Bounds on the lowest ²Σ⁺ and ⁴Σ⁺ levels of CHeH⁶⁺ (line, R = 1.5 bohr)

Three electrons move in the continuum around fixed nuclei: C, H and He lie on a line in that order, with spacing R, where R = 1.5. In atomic units Ĥ = h₁ + h₂ + h₃ + 1/r₁₂ + 1/r₁₃ + 1/r₂₃, with h = −∇²/2 − 6/r_C − 1/r_H − 2/r_He. Energies omit the nuclear repulsion, 2/1.5 + 6/1.5 + 12/3 ≈ 9.333. The point group is C∞v, of whose rotations about the z axis only multiples of 45° are used to sort the states. In each of the sectors ²Σ⁺ (totally symmetric) and ⁴Σ⁺, the levels are E₀ ≤ E₁ ≤ …, with each multiplet counted once. Enclose E₀.

Bounds are rounded outwards (lower ones and ρ down, upper ones up). Percentage gaps come from the printed numbers.

The simplest bound unites the centres. With the hydrogen-like g_A = −∇²/2 − 9/r_A, h = (2/3)g_C + (1/9)g_H + (2/9)g_He, so dropping the repulsion and filling each g's shells gives at least −91.125 for doublets (1s² 2s) and −60.75 for quartets (1s 2s 2p). The states of h below −2.4 are counted by the eigenvalues above 1 of its Birman–Schwinger kernel. Expanding that in 1518 Sturmians, with a bound on the rest, shows that eigenvalue number 19 is at most 0.965, so there are only 18: 8×σ + 4×π + δ. Gaussian orbitals |i⟩ approximate those, and 7×σ + 3×π + δ more allow for correlation. Bounds on their residuals prove h ≥ Σ eᵢ|i⟩⟨i| − 2.4(1 − P), where P projects on all 33. These are the main ones used below, with their radius about the centre of charge, their mean inverse distance from each kind of centre (which shows where they sit) and their e:

orbital | √⟨r²⟩ | ⟨1/r_C⟩ | ⟨1/r_H⟩ | ⟨1/r_He⟩ | e
1σ | 0.880 | 6.00 | 0.67 | 0.33 | −19.339
2σ | 0.856 | 1.36 | 1.14 | 0.44 | −6.337
1π | 1.19 | 1.51 | 0.64 | 0.33 | −5.792
3σ | 1.55 | 1.53 | 0.50 | 0.29 | −5.566
4σ | 1.9 | 0.52 | 0.94 | 1.60 | −4.870
5σ | 1.7 | 0.74 | 1.21 | 1.15 | −3.925
1δ | 1.8 | 0.70 | 0.54 | 0.33 | −3.135

Without repulsion a configuration has its bare energy, the sum of its e. Bazley's projection restores part of the repulsion: by Cauchy–Schwarz, 1/r₁₂ is at least the operator that is (Q r₁₂ Q)⁻¹ on a set Q of orbital pairs and 0 elsewhere. One use of it is to split Ĥ into pairs, as half the sum of hᵢ + hⱼ + 2/rᵢⱼ. Each term is then above −23.761 (³Σ⁺) as a triplet and −32.174 (¹Σ⁺) as a singlet. That gives (3/4)(−23.761 − 32.174) ≥ −41.952 for doublets, which have on average 3/2 pairs of each kind, and (3/2)(−23.761) ≥ −35.642 for quartets, whose three pairs are all triplets. With the three projected repulsions kept together, a state with an electron outside P is only known to lie above the other two electrons' bound plus that electron's −2.4. That is a ceiling on the bounds, at −35.327 − 2.4 = −37.727 for doublets and −24.612 − 2.4 = −27.012 for quartets. With all pairs in Q, the sectors with the lowest bounds are:

sector | lowest configuration | bare | configurations | E₀ ≥
²Σ⁺ | (1σ)² 2σ | −19.339 − 19.339 − 6.337 = −45.015 | 2013 | −39.730
²Π | (1σ)² 1π | −19.339 − 19.339 − 5.792 = −44.470 | 2394 | −38.695
²Δ | (1σ)² 1δ | −19.339 − 19.339 − 3.135 = −41.813 | 1391 | ceiling
⁴Σ⁺ | 1σ 2σ 3σ | −19.339 − 6.337 − 5.566 = −31.242 | 827 | −28.536
⁴Π | 1σ 2σ 1π | −19.339 − 6.337 − 5.792 = −31.468 | 1120 | −28.439
⁴Σ⁻ | 1σ (1π)² | −19.339 − 5.792 − 5.792 = −30.923 | 507 | −27.556
⁴Δ | 1σ 2σ 1δ | −19.339 − 6.337 − 3.135 = −28.811 | 625 | ceiling
⁴Φ | 1σ 1π 1δ | −19.339 − 5.792 − 3.135 = −28.266 | 259 | ceiling

The next bare energies in ²Σ⁺ are (1σ)² 3σ at −44.244, (1σ)² 4σ at −43.548 and (1σ)² 5σ at −42.603. The next bare energies in ⁴Σ⁺ are 1σ 2σ 4σ at −30.546, 1σ 3σ 4σ at −29.775 and 1σ 2σ 5σ at −29.601. With Q limited to pairs of the lowest orbitals (34 s in all), the ceiling and the first two levels' bounds are:

orbitals | ²Σ⁺ ceiling | E₀ ≥ | E₁ ≥ | ⁴Σ⁺ ceiling | E₀ ≥ | E₁ ≥
2 | −38.306 | −41.473 | −40.777 | −27.532 | −30.290 | −29.777
4 | −38.300 | −41.467 | −40.771 | −27.306 | −30.290 | −29.777
5 | −38.255 | −40.726 | −40.268 | −27.120 | −29.591 | −28.727
7 | −38.242 | −40.308 | −39.776 | −27.085 | −28.647 | −28.572
12 | −38.233 | −40.286 | −39.760 | −27.073 | −28.631 | −28.558
18 | −38.219 | −40.270 | −39.740 | −27.070 | −28.619 | −28.525
25 | −38.159 | −40.188 | −39.665 | −27.041 | −28.578 | −28.485
33 | −37.727 | −39.730 | −39.205 | −27.012 | −28.536 | −28.388

For a normalized ψ of K symmetrized correlated Gaussians, λ = ⟨Ĥ⟩ is an upper bound and r = (Ĥ − λ)ψ is the residual. If λ < ρ ≤ E₁, then (Ĥ − E₀)(Ĥ − ρ) ≥ 0, which gives Temple's E₀ ≥ λ − ‖r‖²/(ρ − λ). Even with half its kinetic energy, h is certified to stay above −42. So with T the electrons' kinetic energy and any s > 0, Ĥ + c ≥ (T + s)/2 for c = 126 + s/2. Dividing the product by Ĥ + c discounts the residual's short wavelengths, and gives the weighted bound E₀ ≥ λ − μ(ρ + c)/(ρ − λ) for a certified μ ≥ 2⟨r|(T + s)⁻¹|r⟩. Both norms are rounded up far enough to cover the rounding of λ.

²Σ⁺ has ρ = −39.21, s = 50 and c = 151:

K | λ | ‖r‖² | μ | Temple's bound | weighted bound | seconds
4 | −39.070 | 397 | 0.377 | no bound | no bound | 0.3
8 | −39.245 | 221 | 0.152 | −6353.6 | −524.733 | 0.6
16 | −39.373 | 237 | 0.134 | −1493.4 | −131.274 | 1.4
32 | −39.444 | 128 | 0.0416 | −586.5 | −59.318 | 3.3
64 | −39.463 | 62.0 | 0.00975 | −284.6 | −43.772 | 12
128 | −39.467 | 32.4 | 0.00169 | −165.6 | −40.203 | 43
256 | −39.468 | 20.0 | 0.000282 | −117.0 | −39.591 | 170

In the last row ρ − λ = 0.258, so the weighted bound subtracts 0.000282·111.79/0.258 ≤ 0.123.

⁴Σ⁺ has ρ = −28.388, s = 50 and c = 151:

K | λ | ‖r‖² | μ | Temple's bound | weighted bound | seconds
4 | −28.095 | 280 | 0.365 | no bound | no bound | 0.2
8 | −28.292 | 192 | 0.170 | no bound | no bound | 0.6
16 | −28.420 | 129 | 0.0876 | −4059.7 | −364.071 | 1.3
32 | −28.479 | 87.4 | 0.0359 | −989.0 | −76.851 | 3.8
64 | −28.503 | 59.8 | 0.0146 | −548.6 | −44.070 | 11
128 | −28.511 | 32.7 | 0.00349 | −294.4 | −31.990 | 44
256 | −28.513 | 19.0 | 0.000774 | −180.6 | −29.273 | 140

In the last row ρ − λ = 0.125, so the weighted bound subtracts 0.000774·122.612/0.125 ≤ 0.760.

Here are the lower bounds together. In brackets is each one's gap to the best upper bound, relative to the ionization energy (the ion's ground energy, from a separate trial function, less this level's upper bound: −35.075 + 39.468 = 4.393 for ²Σ⁺) and the mean electron repulsion (1.940 for ⁴Σ⁺).

method | ²Σ⁺ | ⁴Σ⁺
united centres | −91.125 (1176%) | −60.75 (1662%)
bare | −45.015 (126%) | −31.242 (141%)
pairs | −41.952 (57%) | −35.642 (367%)
Bazley, 33 orbitals | −39.730 (6.0%) | −28.536 (1.2%)
Temple | −117.0 (1765%) | −180.6 (7840%)
weighted | −39.591 (2.8%) | −29.273 (39%)
E₀ ∈ | [−39.591, −39.468] | [−28.536, −28.513]

⁴Σ⁺ − ²Σ⁺ is in [10.932, 11.078], and the first row whose bound on ⁴Σ⁺ proves that order is "bare". Adding at least 9.333 for the centres puts ²Σ⁺ above −30.258, at least 4.089 above separated ground-state C⁴⁺ + He⁺ + H⁺ (at most −(6 − 5/16)² − 2 ≤ −34.347, by a screened 1s² trial function). Adding at least 9.333 for the centres puts ⁴Σ⁺ above −19.203, at least 1.297 above separated ground-state C⁵⁺ + He⁺ + H (−18 − 2 − 1/2 = −20.5). The lowest doublet is ²Σ⁺, as the same methods give ²Π ≥ −38.695 and at least −37.727 in every other sector. The lowest quartet is ⁴Σ⁺, as the same methods give ⁴Π ≥ −28.439, ⁴Σ⁻ ≥ −27.556 and at least −27.012 in every other sector. The last trial functions have these means, which are not bounds (Σ runs over the electrons or their pairs, and equivalent centres are averaged):

state | kinetic energy | r₁₂ | Σ1/rᵢⱼ | Σ1/r_C | Σ1/r_H | Σ1/r_He
²Σ⁺ | 34.123 | 1.37 | 4.811 | 12.099 | 2.601 | 1.603
⁴Σ⁺ | 23.250 | 2.06 | 1.940 | 7.660 | 2.587 | 2.578